Using the spin of an open shell in a 2-RDM bound: 5 electrons in 6 orbitals of the radical [CH2]BC with its B–C3 bond stretched to 2.20 Å

The radical C₂H₆B (SMILES [CH2]BC, with its heavy atoms numbered from the left), with its B–C3 bond stretched from 1.59 to 2.20 Å. Bond lengths in Å: C1–B 1.50; B–H6 1.18. We keep 5 electrons in 6 localized ROHF/cc-pVDZ orbitals of the doublet, and freeze the other 18. Filled in the mean field: 1 = σ(B–H6), 2 = σ(B–C3). Half filled: 3 = π(C1–B). Empty: 4 = π*(C1–B), 5 = σ*(B–C3), 6 = σ*(B–H6).

H = Σ h_pq E_pq + ½ Σ (pq|rs)(E_pq E_rs − δ_qr E_ps), where E_pq = a_p†a_q + b_p†b_q, and a and b annihilate up and down electrons. Our bounds are for this finite model, defined by these rounded integrals, with h_pq = h_qp, (pq|rs) = (qp|rs) = (rs|pq) and all others zero. Repulsion integrals under 12 were replaced by their mean field. All energies are in millihartree.
h11 = −2057, h22 = −1725, h33 = −1392, h44 = −1484, h55 = −1406, h66 = −1244, h12 = −67, h13 = 8, h15 = −35, h16 = −91, h23 = 1, h25 = −180, h26 = −48, h34 = 192, h35 = 26, h36 = −33, h45 = 2, h46 = −2, h56 = −37
(11|11) = 641, (11|22) = 284, (11|33) = 262, (11|44) = 393, (11|55) = 327, (11|66) = 591, (22|22) = 503, (22|33) = 234, (22|44) = 325, (22|55) = 475, (22|66) = 305, (33|33) = 477, (33|44) = 356, (33|55) = 262, (33|66) = 278, (44|44) = 452, (44|55) = 365, (44|66) = 406, (55|55) = 492, (55|66) = 350, (66|66) = 592
(14|14) = 33, (15|15) = 17, (16|16) = 134, (24|24) = 19, (25|25) = 134, (26|26) = 13, (34|34) = 67, (45|45) = 25, (46|46) = 28, (56|56) = 21
(11|13) = −22, (11|15) = −15, (11|16) = −43, (11|25) = 83, (11|26) = 31, (11|34) = −57, (11|36) = 17, (22|12) = 15, (22|15) = 25, (22|16) = 49, (22|23) = 24, (22|25) = −33, (22|34) = −39, (22|35) = −21, (33|13) = 14, (33|16) = 36, (33|23) = −25, (33|25) = 48, (33|34) = 73, (33|35) = 26, (33|36) = −14, (33|45) = 14, (33|56) = −26, (44|16) = 71, (44|25) = 90, (44|34) = −37, (55|12) = 13, (55|15) = 20, (55|16) = 63, (55|23) = 17, (55|34) = −44, (55|35) = −18, (66|13) = −18, (66|15) = −12, (66|16) = −39, (66|25) = 90, (66|26) = 24, (66|34) = −56, (66|36) = 16
(12|16) = 14, (14|24) = 13, (14|45) = 13, (14|46) = 27, (15|56) = 13, (16|25) = 24, (16|34) = −15, (23|25) = −15, (24|45) = 19, (25|34) = −19, (25|35) = 12, (26|56) = 14, (34|35) = 14

How cheaply can we narrow the window on the energy E of the lowest doublet, and how much comes from its spin alone? The variational 2-RDM (two-electron reduced density matrix) lower bound, or bootstrap, is a semidefinite program. Its unknowns are the one- and two-body moments (expectation values), and it minimizes ⟨H⟩ under conditions that the true state meets. The moments that it finds, the minimizer, need not be those of any state. They can be taken real, and averaged over spin rotations. For an open shell, averaging over rotations makes the program smaller but the bound weaker. We start with the sum rules ⟨N⟩ = 5, ⟨E_pq N⟩ = 5⟨E_pq⟩ and ⟨S²⟩ = ¾, and with ⟨O†O⟩ ≥ 0 for every O that removes two electrons (the P condition), adds two (Q) or moves one (G). Our plan from the start is to take the state with Sz = S in place of the average over rotations. In the first step we compare that with some cheap conditions, and then we set a target for the gap. At each later step we try further conditions, going on to larger ones, up to a limit, if none gains much. We shortlist them by their results, and from that list keep the cheapest that meets the target, or else the cheapest that gains at least half as much as the best.

For orbital 1, say, α1 = a1†a1, β1 = b1†b1, α1′ = 1 − α1, n1 = E11, m1 = 2 − n1, q1 = n1 − 1, S1 is its spin, and s1 and d1 project on single and double occupation. A configuration lists the number of electrons in each orbital. The upper bound comes from a trial state, here the lowest doublet eigenvector, at −5720.528. Its main configurations, with their weights rounded down, are 221000 96.4%, 201020 2.4%, 021002 0.60%, 202010 0.09%, 210110 0.06%, 021200 0.05%. Numbers are computed in floating point unless they are called proved. Proved bounds are rounded outwards. Unproved energies and gains can be off by 1 in their last digit, as we round them so that they add up. Working uses the printed numbers, an expectation value given without working uses the unrounded moments, and a 0 may be a small number rounded.

Step 1. P, Q and G give −5723.160, which leaves a gap of 2.632. We show a few of the moments, rounded, in units of 10⁻⁴. We mostly pick ones that differ a lot from the trial state's, or that a test below depends on.
moment | meaning | trial state | minimizer
d4 | π*(C1–B) doubly occupied | 12 | 33
s3 | π(C1–B) singly occupied | 9977 | 9918
m1m2 | holes in σ(B–H6) times holes in σ(B–C3) | 20 | 173
S2·S6 | spin correlation of σ(B–C3) and σ*(B–H6) | −1 | 8
S3·S4 | spin correlation of π(C1–B) and π*(C1–B) | 0 | −20
S3·S6 | spin correlation of π(C1–B) and σ*(B–H6) | 0 | 13
E43 | an electron from π(C1–B) to π*(C1–B) | −28 | −82
Against the trial state, the minimizer changes the terms of H that move no electrons by +6.00. Among the others, it saves most on moving an electron from π(C1–B) to π*(C1–B) (−1.14), then a pair from σ(B–H6) to σ*(B–H6) (−1.02), then two electrons from σ(B–C3) and π(C1–B) to π*(C1–B) and σ*(B–C3) (−0.78).

In this step we search separately for inequalities that involve the total spin, and reserve up to two numbered tests for them, even if other kinds of test promise more. To find the other numbered tests, we scan thousands of simple inequalities and equations at the minimizer, and pick a few that it breaks, favouring short ones with a large estimated gain.

(1) While σ*(B–H6) holds one electron, the other orbitals have spin 0 or 1, to make ½ in all. Then S6·S = ½(S² + S6² − (S − S6)²) is ¾ or −¼. So S6·S ≤ ¾ s6.
⟨S6·S⟩ = ⟨¾ s6 + S1·S6 + S2·S6 + S3·S6 + S4·S6 + S5·S6⟩ = ¾(10) + (−4) + 8 + 13 + 1 + (−3) = 22.5
⟨¾ s6 − S6·S⟩ = ¾(10) − 22.5 = −15, which is impossible. The trial state gives 6.9. Mixing in 15/21.9 ≈ 68% of the trial state would repair it, so alone it can close at most that much of the gap.

Erdahl's T2 condition is ⟨O†O + OO†⟩ ≥ 0 for any sum O of products of a creator followed by two annihilators. The three-body terms cancel.
(2) This tests the amplitude for moving an electron from π(C1–B) to σ*(B–C3) with the T2 operators u = b4†a3a4 and v = b4†a4a5, writing (u,v) for ⟨u†v + vu†⟩.
(u,u) = ⟨α3α4β4′ + α3′α4′β4⟩ = ⟨½ n4 − d4 + ⅔ S3·S4⟩ = ½(72) − 33 + ⅔(−20) ≈ −10.3, which is already impossible
(v,v) = ⟨α4β4′α5 + α4′β4α5′⟩ = ⟨½ n4 − d4 + ⅔ S4·S5⟩ = ½(72) − 33 + ⅔(2) ≈ 4.3
(u,v) = ⟨−a5†a3α4 + a5†a3β4⟩ = ⟨⅙ E53n4 + ⅓ E43E54⟩ = ⅙(23) + ⅓(6) ≈ 5.8
For O = 2u − v, (O,O) = 4(−10.3) + 4.3 − 4(5.8) ≈ −60, which is impossible. The trial state gives 22.4.

(3) An odd number of electrons in π(C1–B) leaves a net spin. With Y = q3 and T = S3 + 2 S4, Y + 2Tz is odd, so its square is at least 1, and averaging over rotations gives 3Y² + 4T² ≥ 3.
⟨Y²⟩ = ⟨1 − s3⟩ = 10000 − 9918 = 82
⟨T²⟩ = ⟨¾ s3 + 3 s4 + 4 S3·S4⟩ = ¾(9918) + 3(5) + 4(−20) = 7373.5
⟨3Y² + 4T² − 3⟩ = 3(82) + 4(7373.5) − 30000 = −260, which is impossible. The trial state gives 112. So alone it can close at most 260/372 ≈ 70% of the gap.

T1 is like T2, but for products of three annihilators. Braces limit O to some orbitals. Three sets in braces give the orbitals for each of O's three factors. Doublet or quartet limits O to that spin. We can ask that a few orbitals have a positive reduced density matrix, with only the electron numbers and spins that the other orbitals can complete. Its higher moments are new unknowns, shared with any other condition on those orbitals.
A condition's cost is its number of Lagrange multipliers: one for an equation or inequality, and r(r + 1)/2 for each spin block with r rows, which makes 2034 for P, Q and G. Its least eigenvalue is that of its matrix at the current minimizer, in the moments' units, with a row for each distinct product of operators. Its gain is the rise in the bound when we add it and solve again. A density matrix has a row for each allowed state. Higher moments are chosen to make the least eigenvalue as large as possible, even where kept conditions share them.
Instead of averaging over rotations, we can take the member |ψ⟩ of the multiplet with Sz = S. Its up and down moments are then separate unknowns, the sum rules say that N↑ − 3, N↓ − 2 and S₊ = Σ a_p†b_p annihilate it, and each block has one change in Sz instead of one spin.
To search for good orbitals for a type of condition, we estimate the gains of many choices, solve with up to three of the most promising, and list the best. Other candidates may just take the orbitals of a numbered test. In all we solve with 14 conditions, and list 9.
condition | cost | least eigenvalue | gain
(3) alone | 1 | – | 0.067
(1) alone | 1 | – | 0.011
density matrix of {3,4} | 15 | −2.7 | 0.078
(2) for every choice of orbitals | 120 | – | 0.080
quartet T2 on {1,2,5,6} | 300 | −23 | 0.433
doublet T1 on {3,5}{1,2,3,5}{2,3,5,6} | 406 | −52 | 0.578
density matrix of {1,2,5,6} | 846 | −1.1 | 1.094
T2 on {1,2,6}†{5,6}{1,2,3,5} | 1266 | −31 | 0.467
P, Q and G for Sz = S | 5772 | – | 1.138
Taking Sz = S gains most in this table, but we put a low cap on the others' cost. Adding all of T1 instead would gain 1.620 at a cost of 2695. As planned, we take Sz = S from now on, and the gap falls to 1.494. We set a target of 0.2.

Step 2.
moment | meaning | trial state | minimizer
d4 | π*(C1–B) doubly occupied | 12 | 25
m1m2 | holes in σ(B–H6) times holes in σ(B–C3) | 20 | 126
m1n4 | holes in σ(B–H6) times electrons in π*(C1–B) | 34 | 90
α2 − β2 | spin density of σ(B–C3) | 4 | 24
α3 − β3 | spin density of π(C1–B) | 9976 | 9945

The negative eigenvalues of the whole T1 matrix, over spin orbitals, add up to −411 in those units, with most weight on products of the orbitals 156 (9%), 146 (7%), 256 (7%) and 125 (6%). Those of T2 add up to −2275, led by 2†16 (5%), 1†25 (4%), 5†24 (3%) and 6†14 (3%).

(4) X = α4 + β6 − β4 takes integer values, so X(X − 1) ≥ 0.
⟨½X(X − 1)⟩ = ⟨β4 − α4β4 + α4β6 − β4β6⟩ = 26 − 25 + 7 − 13 = −5, which is impossible. The trial state gives 1.2.

(5) In a doublet, the spins of σ(B–C3) and π(C1–B) are correlated equally along every axis, since S2·S3 − 3 S2z S3z has spin 2, which can't couple ½ to ½.
⟨S2·S3 − 3 S2z S3z⟩ = ⟨½ α2′α3 − ½ β2′α3 − ½ α2′β3 − a2†b3†b2a3 + ½ β2′β3⟩ = ½(271) − ½(287) − ½(15) − 3 + ½(25) = −6, which is impossible.

(6) This tests the amplitude for moving a pair from σ(B–H6) to σ*(B–H6) with the T2 operators u = b6†b1b4, v = a4†b2a6 and w = a1†b4a6.
(u,u) = ⟨β1β4β6′ + β1′β4′β6⟩ = ⟨β4 − β1′β4 + β1′β6 − β4β6⟩ = 26 − 24 + 71 − 13 = 60
(v,v) = ⟨β2α4′α6 + β2′α4α6′⟩ = ⟨α6 + β2′α4 − β2′α6 − α4α6⟩ = 75 + 23 − 31 − 11 = 56
(w,w) = ⟨α1′β4α6 + α1β4′α6′⟩ = ⟨1 − α1′ − β4 − α6 + α1′β4 + α1′α6 + β4α6⟩ = 10000 − 82 − 26 − 75 + 21 + 74 + 11 = 9923
(u,v) = 0
(u,w) = ⟨−a6†b6†b1a1⟩ = 795
(v,w) = ⟨−a4†b4†b2a1⟩ = 236
For O = 11u + 3v − w, (O,O) = 121(60) + 9(56) + 9923 + 66(0) − 22(795) − 6(236) = −1219, which is impossible. The trial state gives 967. So alone it can close at most 1219/2186 ≈ 56% of the gap.

T2′ extends T2 by letting each of its two squares add its own single annihilators, on any of the same orbitals, to O. Spin-resolved P, Q and G count only the part of O|ψ⟩ whose spin equals its Sz = M ≥ 0. With O′ = [S₊, O] and O″ = [S₊, O′], its squared norm is ⟨O†O⟩ − ⟨O′†O′⟩/(2M + 2) + ⟨O″†O″⟩/(2(2M + 2)(2M + 3)). The quadrupole sum rules say that all two-body operators of spin 2 have zero expectation in a doublet.
We solve with 14 conditions, and list 11.
condition | cost | least eigenvalue | gain
(6) alone | 1 | – | 0.032
(6) with any coefficients | 6 | −10 | 0.034
(4) for every choice of orbitals | 30 | – | 0.010
T2 on {3,4} | 116 | −3.0 | 0.012
quadrupole sum rules | 120 | – | 0.109
T2′ on {3,4} | 216 | −3.0 | 0.012
T1 on {1,2,4,6} | 620 | −13 | 0.310
spin-resolved Q | 786 | −2.7 | 0.007
spin-resolved P | 786 | −2.7 | 0.022
density matrices of {1,2,4}, {1,2,5}, {1,2,6} and {1,4,6} | 872 | – | 0.668
spin-resolved G | 3294 | −6.2 | 0.078
We keep the density matrices of {1,2,4}, {1,2,5}, {1,2,6} and {1,4,6}, and the gap falls to 0.826.

Step 3. The unit is now 10⁻⁵.
moment | meaning | trial state | minimizer
d4 | π*(C1–B) doubly occupied | 119 | 175
α2 − β2 | spin density of σ(B–C3) | 36 | 149
α3 − β3 | spin density of π(C1–B) | 99761 | 99535
S3·S5 | spin correlation of π(C1–B) and σ*(B–C3) | 2 | −57
E52E43 | electrons from σ(B–C3) to σ*(B–C3) and from π(C1–B) to π*(C1–B) | 3607 | 4518

The negative eigenvalues of T1 add up to −1859, led by 125 (9%), 146 (7%), 235 (7%) and 245 (6%). Those of T2 add up to −9431, led by 4†25 (4%), 5†25 (3%), 1†25 (2%) and 4†45 (2%).

(7) In a doublet, the spins of π*(C1–B) and σ*(B–H6) are correlated equally along every axis, since S4·S6 − 3 S4z S6z has spin 2, which can't couple ½ to ½.
⟨S4·S6 − 3 S4z S6z⟩ = ⟨−½ α4α6 + ½ β4α6 + ½ α4β6 − a4†b6†b4a6 − ½ β4β6⟩ = −½(47) + ½(20) + ½(22) − 2 − ½(16) = −12.5, which is impossible.

(8) X = α3 + α4 − β4 takes integer values, so X(X − 1) ≥ 0.
⟨½X(X − 1)⟩ = ⟨β4 + α3α4 − α3β4 − α4β4⟩ = 181 + 94 − 113 − 175 = −13, which is impossible. The trial state gives 2.9.

We solve with 25 conditions, and list 12. From a long list like this one we also drop some at random, but never the best of all.
condition | cost | least eigenvalue | gain
density matrix of {3,4} | 26 | – | 0.012
(8) for every choice of orbitals | 30 | – | 0.004
quadrupole sum rules | 120 | – | 0.066
T1 on {2,3,4,5} | 620 | −66 | 0.082
T1 on {1,2,4,6} | 620 | −26 | 0.037
spin-resolved P | 786 | −22 | 0.018
spin-resolved Q | 786 | −34 | 0.007
density matrices of {1,5,6}, {2,5,6}, {3,4,5} and {3,5,6} | 872 | – | 0.143
T2′ on {1,5,6} | 1896 | −44 | 0.025
T1 on {1,2,3,4,5} | 2660 | −76 | 0.216
spin-resolved G | 3294 | −56 | 0.066
T2′ on {2,3,4,5}†{4,5}{2,3,4} | 5676 | −65 | 0.100
The last addition has cut the gain of T1 on {1,2,4,6} from 0.310 to 0.037. We keep the density matrices of {1,5,6}, {2,5,6}, {3,4,5} and {3,5,6}, and the gap falls to 0.683.

Step 4.
moment | meaning | trial state | minimizer
d4 | π*(C1–B) doubly occupied | 119 | 168
m1m2 | holes in σ(B–H6) times holes in σ(B–C3) | 198 | 457
α2 − β2 | spin density of σ(B–C3) | 36 | 109
α3 − β3 | spin density of π(C1–B) | 99761 | 99587
E52E43 | electrons from σ(B–C3) to σ*(B–C3) and from π(C1–B) to π*(C1–B) | 3607 | 4396
Against the trial state, the minimizer changes the terms of H that move no electrons by +1.54. Among the others, it saves most on moving two electrons from σ(B–C3) and π(C1–B) to π*(C1–B) and σ*(B–C3) (−0.30), then two electrons from σ(B–H6) and σ(B–C3) to σ*(B–C3) and σ*(B–H6) (−0.22), then a pair from σ(B–C3) to π*(C1–B) (−0.19).

The negative eigenvalues of T1 add up to −1506, led by 125 (10%), 146 (8%), 245 (6%) and 235 (6%). Those of T2 add up to −7566, led by 4†25 (4%), 5†25 (3%), 1†25 (3%) and 5†14 (3%).

(9) In a doublet, the spins of σ(B–H6) and σ(B–C3) are correlated equally along every axis, since 3 S1z S2z − S1·S2 has spin 2, which can't couple ½ to ½.
⟨3 S1z S2z − S1·S2⟩ = ⟨½ α1′α2′ − ½ β1′α2′ − ½ α1′β2′ + a1†b2†b1a2 + ½ β1′β2′⟩ = ½(82) − ½(146) − ½(122) + 24 + ½(107) = −15.5, which is impossible.

(10) This tests the amplitude for moving two electrons from σ(B–C3) and π*(C1–B) to π(C1–B) and σ*(B–C3) with the T2 operators u = b4†b2a4, v = β4a5, w = α4a5 and x = b4†a3b5.
(u,u) = ⟨β2α4β4′ + β2′α4′β4⟩ = ⟨α4 − β2′α4 + β2′β4 − α4β4⟩ = 270 − 141 + 88 − 168 = 49
(v,v) = ⟨β4α5 + β4α5′⟩ = ⟨β4⟩ = 173
(w,w) = ⟨α4α5 + α4α5′⟩ = ⟨α4⟩ = 270
(x,x) = ⟨α3β4′β5 + α3′β4β5′⟩ = ⟨β4 − α3β4 + α3β5 − β4β5⟩ = 173 − 101 + 2592 − 20 = 2644
(u,v) = ⟨a5†b4†b2a4⟩ = −29
(u,w) = ⟨−a5†b4†b2a4⟩ = 29
(u,x) = ⟨−a3†b5†b2a4⟩ = 395
(v,w) = ⟨α4β4⟩ = 168
(v,x) = ⟨−a5†b4†b5a3⟩ = −7
(w,x) = 0
For O = 7u + 3v − 2w − x, (O,O) = 49(49) + 9(173) + 4(270) + 2644 + 42(−29) − 28(29) − 14(395) − 12(168) − 6(−7) + 4(0) = −1852, which is impossible. The trial state gives 1468. So alone it can close at most 1852/3320 ≈ 56% of the gap.

We solve with 11 conditions, and list 9.
condition | cost | least eigenvalue | gain
(10) alone | 1 | – | 0.006
(10) with any coefficients | 10 | −29 | 0.006
quadrupole sum rules | 120 | – | 0.041
spin-resolved P | 786 | −17 | 0.012
spin-resolved Q | 786 | −7.6 | 0.004
density matrices of {1,3,6}, {2,3,4}, {2,3,5} and {2,4,5} | 872 | – | 0.116
T2′ on {2,4,5} | 1896 | −28 | 0.008
T1 on {1,2,3,4,5} | 2660 | −70 | 0.198
spin-resolved G | 3294 | −37 | 0.053
We keep the density matrices of {1,3,6}, {2,3,4}, {2,3,5} and {2,4,5}, and the gap falls to 0.567.

Step 5.
moment | meaning | trial state | minimizer
m1m2 | holes in σ(B–H6) times holes in σ(B–C3) | 198 | 426
m1n5 | holes in σ(B–H6) times electrons in σ*(B–C3) | 205 | 409
α2 − β2 | spin density of σ(B–C3) | 36 | 94
α3 − β3 | spin density of π(C1–B) | 99761 | 99622
E52E43 | electrons from σ(B–C3) to σ*(B–C3) and from π(C1–B) to π*(C1–B) | 3607 | 4274

The negative eigenvalues of T1 add up to −1184, led by 125 (9%), 146 (9%), 235 (6%) and 126 (6%). Those of T2 add up to −6362, led by 4†25 (3%), 5†25 (3%), 1†34 (3%) and 5†24 (2%).

(11) In a doublet, the spins of π(C1–B) and π*(C1–B) are correlated equally along every axis, since 3 S3z S4z − S3·S4 has spin 2, which can't couple ½ to ½.
⟨3 S3z S4z − S3·S4⟩ = ⟨½ α3α4 − ½ β3α4 − ½ α3β4 + a3†b4†b3a4 + ½ β3β4⟩ = ½(100) − ½(37) − ½(94) + 7 + ½(1) = −8, which is impossible.

We solve with 13 conditions, and list 10.
condition | cost | least eigenvalue | gain
quadrupole sum rules | 120 | – | 0.034
density matrix of {1,4,5} | 218 | – | 0.003
spin-resolved Q | 786 | −3.8 | 0.003
spin-resolved P | 786 | −13 | 0.004
density matrices of {1,2,3}, {1,4,5}, {3,4,6} and {4,5,6} | 872 | – | 0.006
T2′ on {4,5,6} | 1896 | −4.6 | 0.000
T1 on {1,2,4,5,6} | 2660 | −45 | 0.106
spin-resolved G | 3294 | −32 | 0.043
all of T1 | 8610 | −69 | 0.336
T2 on {2,3,4,5}†{2,4,5}{1,2,3,4,5} | 15852 | −54 | 0.071
We keep all of T1, and the gap falls to 0.231.

Step 6.
moment | meaning | trial state | minimizer
n4 | electrons in π*(C1–B) | 335 | 393
m1m2 | holes in σ(B–H6) times holes in σ(B–C3) | 198 | 303
α2 − β2 | spin density of σ(B–C3) | 36 | 70
α3 − β3 | spin density of π(C1–B) | 99761 | 99676
E51E62 | electrons from σ(B–H6) to σ*(B–C3) and from σ(B–C3) to σ*(B–H6) | 2643 | 3058

The whole T1 matrix has hardly any negative part. The negative eigenvalues of T2 add up to −908, led by 5†25 (9%), 6†16 (5%), 1†12 (4%) and 1†16 (4%).

condition | cost | least eigenvalue | gain
quadrupole sum rules | 120 | – | 0.012
spin-resolved P | 786 | −6.5 | 0.001
spin-resolved Q | 786 | −0.73 | 0.001
density matrices of {1,2,3}, {1,3,4}, {1,3,5} and {1,4,5} | 872 | – | 0.000
T1 on {1,2,4,5,6} | 2660 | 1.2 | 0.000
spin-resolved G | 3294 | −5.3 | 0.009
T2′ on {1,2,5,6} | 9912 | −12 | 0.018
T2 on {1,2,4,5,6} | 33350 | −14 | 0.038
T2′ on {1,2,3,5,6} | 36960 | −25 | 0.047
We keep T2 on {1,2,4,5,6}, and the gap falls to 0.193.

That meets the target. All three spin-resolved conditions and the quadrupole sum rules, in place of our additions, would leave 1.303. Leaving out each addition in turn would lose 0.011, 0.009, 0.001, 0.188 and 0.038. So the density matrices of {1,3,6}, {2,3,4}, {2,3,5} and {2,4,5}, the costliest that the target can spare, could now be dropped, which would save 872 and leave a gap of 0.194. For comparison, P, Q and G for Sz = S would leave 0.337 with all of T1 at a cost of 8610, or 0.014 with all of T2′ at a cost of 109632.

For the conditions that we kept, the Lagrange multipliers write H as a constant plus terms with nonnegative expectation values (a sum-of-squares certificate, too long to print). Rounding them and the trial state, checking in exact arithmetic and rounding the result outwards proves −5720.722 ≤ E ≤ −5720.528.
Evaluating the certificate in the trial state shows where the remaining gap is, rounded so as to add up: 0.011 in P, 0.009 in Q, 0.093 in G, 0.007 in the density matrices of {1,2,4}, {1,2,5}, {1,2,6} and {1,4,6}, 0.005 in the density matrices of {1,5,6}, {2,5,6}, {3,4,5} and {3,5,6}, 0.001 in the density matrices of {1,3,6}, {2,3,4}, {2,3,5} and {2,4,5}, 0.042 in all of T1 and 0.025 in T2 on {1,2,4,5,6}.